Sharing the field among bonds: the XYZ model in a field on a graph of six sites and seven bonds

Each site has a spin ½ with Pauli matrices X, Y, Z, and a string is a product of these. Enclose the lowest eigenvalue E₀ of
  (a) H = −2X₁X₂ − Y₁Y₂ − Z₁Z₂ − 3X₁X₃ − Y₁Y₃ − 3X₂X₄ − Y₂Y₄ − 2X₃X₅ − Z₃Z₅ − 2X₃X₆ − Z₃Z₆ − 2X₄X₅ − Z₄Z₅ − 2X₄X₆ − Z₄Z₆ − 6Z₁ − 6Z₂ − 6Z₃ − 6Z₄ − 2Z₅ − 2Z₆
  (b) H = −2X₁X₂ − 2Y₁Y₂ − Z₁Z₂ − 2X₁X₃ − 2Y₁Y₃ − Z₁Z₃ − 2X₂X₄ − 2Y₂Y₄ − Z₂Z₄ − 4X₃X₅ − Y₃Y₅ − 4X₃X₆ − Y₃Y₆ − 4X₄X₅ − Y₄Y₅ − 4X₄X₆ − Y₄Y₆ − 6Z₁ − 6Z₂ − Z₃ − Z₄ − 2Z₅ − 2Z₆
  (c) H = −4X₁X₂ − 2Y₁Y₂ − Z₁Z₂ − 5X₁X₃ − 2Y₁Y₃ − 5X₂X₄ − 2Y₂Y₄ − 5X₃X₅ − Y₃Y₅ − 5X₃X₆ − Y₃Y₆ − 5X₄X₅ − Y₄Y₅ − 5X₄X₆ − Y₄Y₆ − 4Z₁ − 4Z₂ − 3Z₃ − 3Z₄ − 4Z₅ − 4Z₆

Bounds are rounded outwards (lower ones down, upper ones up). Percentages come from the rounded numbers as printed.

(a) Giving each term its own lowest eigenvalue, E₀ ≥ −52. On one bond, ZZ = q = ±1 is conserved, so YY = −qXX and the second Z is q times the first. That leaves two anticommuting strings, so xXX + yYY + zZZ with fields −b and −b′ has the lowest level qz − √((x − qy)² + (b + qb′)²), listed below for q = 1 and then −1. Each site's field may be divided among its bonds so as to raise the total. Split H into the left sides of
  −2X₁X₂ − Y₁Y₂ − Z₁Z₂ − (3/2)Z₁ − (3/2)Z₂ ≥ min(−1 − √(1² + 3²), 1 − √(3² + 0²)) = −1 − √10
  −3X₁X₃ − Y₁Y₃ − (9/2)Z₁ − Z₃ ≥ min(−√(2² + (11/2)²), −√(4² + (7/2)²)) = −√137/2
  −3X₂X₄ − Y₂Y₄ − (9/2)Z₂ − Z₄ ≥ −√137/2
  −2X₃X₅ − Z₃Z₅ − (5/2)Z₃ − Z₅ ≥ min(−1 − √(2² + (7/2)²), 1 − √(2² + (3/2)²)) = −1 − √65/2
  −2X₃X₆ − Z₃Z₆ − (5/2)Z₃ − (3/2)Z₆ ≥ min(−1 − √(2² + 4²), 1 − √(2² + 1²)) = −1 − 2√5
  −2X₄X₅ − Z₄Z₅ − 2Z₄ − Z₅ ≥ min(−1 − √(2² + 3²), 1 − √(2² + 1²)) = −1 − √13
  −2X₄X₆ − Z₄Z₆ − 3Z₄ − (1/2)Z₆ ≥ min(−1 − √(2² + (7/2)²), 1 − √(2² + (5/2)²)) = −1 − √65/2
So E₀ ≥ −5 − 2√5 − √10 − √13 − √65 − √137 ≥ −36.0070.

For an upper bound, take these blocks side by side (unnormalized, with Z = 1 on ↑):
  7|↑↑↑⟩ + |↑↓↓⟩ on sites 1, 3 and 6, with ⟨X₁⟩ = ⟨Y₁⟩ = ⟨X₃⟩ = ⟨X₆⟩ = ⟨X₁X₃⟩ = ⟨Y₁Y₃⟩ = 0, ⟨Z₁⟩ = ⟨Z₃Z₆⟩ = 1, ⟨Z₃⟩ = ⟨Z₆⟩ = 24/25, ⟨X₃X₆⟩ = 7/25
  7|↑↑↑⟩ + |↑↓↓⟩ on sites 2, 4 and 5, with ⟨X₂⟩ = ⟨Y₂⟩ = ⟨X₄⟩ = ⟨X₅⟩ = ⟨X₂X₄⟩ = ⟨Y₂Y₄⟩ = 0, ⟨Z₂⟩ = ⟨Z₄Z₅⟩ = 1, ⟨Z₄⟩ = ⟨Z₅⟩ = 24/25, ⟨X₄X₅⟩ = 7/25
A term's mean is the product of its parts' means in the blocks. This gives ⟨H⟩ = −1 − (24/25)·(24/25) − 2·(7/25) − 1 − 2·(7/25) − 1 − (24/25)·(24/25) − 6 − 6 − 6·(24/25) − 6·(24/25) − 2·(24/25) − 2·(24/25) = −33.3232.

Hence −36.0070 ≤ E₀ ≤ −33.3232, a gap of 8.1% of the trial energy's depth below the spectrum's mean (at 0). Numerically (uncertified) E₀ ≈ −34.2432, so the lower bound has 66% of the slack.

(b) Term by term, E₀ ≥ −53. Split H into the left sides of
  −2X₁X₂ − 2Y₁Y₂ − Z₁Z₂ − Z₁ − Z₂ ≥ min(−1 − √(0² + 2²), 1 − √(4² + 0²)) = −3
  −2X₁X₃ − 2Y₁Y₃ − Z₁Z₃ − 5Z₁ + (1/2)Z₃ ≥ min(−1 − √(0² + (9/2)²), 1 − √(4² + (11/2)²)) = 1 − √185/2
  −2X₂X₄ − 2Y₂Y₄ − Z₂Z₄ − 5Z₂ + (1/2)Z₄ ≥ 1 − √185/2
  −4X₃X₅ − Y₃Y₅ − (1/2)Z₅ ≥ min(−√(3² + (1/2)²), −√(5² + (1/2)²)) = −√101/2
  −4X₃X₆ − Y₃Y₆ − (3/2)Z₃ − (3/2)Z₆ ≥ min(−√(3² + 3²), −√(5² + 0²)) = −5
  −4X₄X₅ − Y₄Y₅ − Z₄ − (3/2)Z₅ ≥ min(−√(3² + (5/2)²), −√(5² + (1/2)²)) = −√101/2
  −4X₄X₆ − Y₄Y₆ − (1/2)Z₄ − (1/2)Z₆ ≥ min(−√(3² + 1²), −√(5² + 0²)) = −5
So E₀ ≥ −11 − √101 − √185 ≥ −34.6514.

For an upper bound, take these blocks side by side:
  5|↑↑⟩ − |↑↓⟩ − |↓↑⟩ on sites 1 and 2, with ⟨X₁⟩ = ⟨X₂⟩ = −10/27, ⟨Y₁⟩ = ⟨Y₂⟩ = 0, ⟨Z₁⟩ = ⟨Z₂⟩ = 25/27, ⟨X₁X₂⟩ = ⟨Y₁Y₂⟩ = 2/27, ⟨Z₁Z₂⟩ = 23/27
  5|↑↑⟩ − 4|↑↓⟩ − 4|↓↑⟩ + 3|↓↓⟩ on sites 3 and 5, with ⟨X₃⟩ = ⟨X₅⟩ = −32/33, ⟨Y₃⟩ = ⟨Y₅⟩ = 0, ⟨Z₃⟩ = ⟨Z₅⟩ = 8/33, ⟨X₃X₅⟩ = 31/33, ⟨Y₃Y₅⟩ = 1/33
  5|↑↑⟩ − 4|↑↓⟩ − 4|↓↑⟩ + 3|↓↓⟩ on sites 4 and 6, with ⟨X₄⟩ = ⟨X₆⟩ = −32/33, ⟨Y₄⟩ = ⟨Y₆⟩ = 0, ⟨Z₄⟩ = ⟨Z₆⟩ = 8/33, ⟨X₄X₆⟩ = 31/33, ⟨Y₄Y₆⟩ = 1/33
This gives ⟨H⟩ = −2·(2/27) − 2·(2/27) − 23/27 − 2·(−10/27)·(−32/33) − (25/27)·(8/33) − 2·(−10/27)·(−32/33) − (25/27)·(8/33) − 4·(31/33) − 1/33 − 4·(−32/33)·(−32/33) − 4·(−32/33)·(−32/33) − 4·(31/33) − 1/33 − 6·(25/27) − 6·(25/27) − 8/33 − 8/33 − 2·(8/33) − 2·(8/33) ≤ −30.6975.

Hence −34.6514 ≤ E₀ ≤ −30.6975, a gap of 13% of the trial energy's depth below the spectrum's mean (at 0). Numerically E₀ ≈ −30.9920, so the lower bound has 93% of the slack.

(c) Term by term, E₀ ≥ −67. Split H into the left sides of
  −4X₁X₂ − 2Y₁Y₂ − Z₁Z₂ − 2Z₁ − (3/2)Z₂ ≥ min(−1 − √(2² + (7/2)²), 1 − √(6² + (1/2)²)) = −1 − √65/2
  −5X₁X₃ − 2Y₁Y₃ − 2Z₁ − Z₃ ≥ min(−√(3² + 3²), −√(7² + 1²)) = −5√2
  −5X₂X₄ − 2Y₂Y₄ − (5/2)Z₂ − Z₄ ≥ min(−√(3² + (7/2)²), −√(7² + (3/2)²)) = −√205/2
  −5X₃X₅ − Y₃Y₅ − Z₃ − 2Z₅ ≥ min(−√(4² + 3²), −√(6² + 1²)) = −√37
  −5X₃X₆ − Y₃Y₆ − Z₃ − 2Z₆ ≥ −√37
  −5X₄X₅ − Y₄Y₅ − Z₄ − 2Z₅ ≥ −√37
  −5X₄X₆ − Y₄Y₆ − Z₄ − 2Z₆ ≥ −√37
So E₀ ≥ −1 − 5√2 − 4√37 − √65/2 − √205/2 ≥ −43.5922.

For an upper bound, take these blocks side by side:
  5|↑↑⟩ + 4|↑↓⟩ + 3|↓↑⟩ + 2|↓↓⟩ on sites 1 and 3, with ⟨X₁⟩ = 23/27, ⟨Y₁⟩ = ⟨Y₃⟩ = 0, ⟨Z₁⟩ = 14/27, ⟨X₃⟩ = 26/27, ⟨Z₃⟩ = 7/27, ⟨X₁X₃⟩ = 22/27, ⟨Y₁Y₃⟩ = 2/27
  5|↑↑⟩ + 4|↑↓⟩ + 3|↓↑⟩ + 2|↓↓⟩ on sites 2 and 4, with ⟨X₂⟩ = 23/27, ⟨Y₂⟩ = ⟨Y₄⟩ = 0, ⟨Z₂⟩ = 14/27, ⟨X₄⟩ = 26/27, ⟨Z₄⟩ = 7/27, ⟨X₂X₄⟩ = 22/27, ⟨Y₂Y₄⟩ = 2/27
  3|↑⟩ + 2|↓⟩ on site 5, with ⟨X₅⟩ = 12/13, ⟨Y₅⟩ = 0, ⟨Z₅⟩ = 5/13
  3|↑⟩ + 2|↓⟩ on site 6, with ⟨X₆⟩ = 12/13, ⟨Y₆⟩ = 0, ⟨Z₆⟩ = 5/13
This gives ⟨H⟩ = −4·(23/27)·(23/27) − (14/27)·(14/27) − 5·(22/27) − 2·(2/27) − 5·(22/27) − 2·(2/27) − 5·(26/27)·(12/13) − 5·(26/27)·(12/13) − 5·(26/27)·(12/13) − 5·(26/27)·(12/13) − 4·(14/27) − 4·(14/27) − 3·(7/27) − 3·(7/27) − 4·(5/13) − 4·(5/13) ≤ −38.1743.

Hence −43.5922 ≤ E₀ ≤ −38.1743, a gap of 14% of the trial energy's depth below the spectrum's mean (at 0). Numerically E₀ ≈ −38.3963, so the lower bound has 96% of the slack.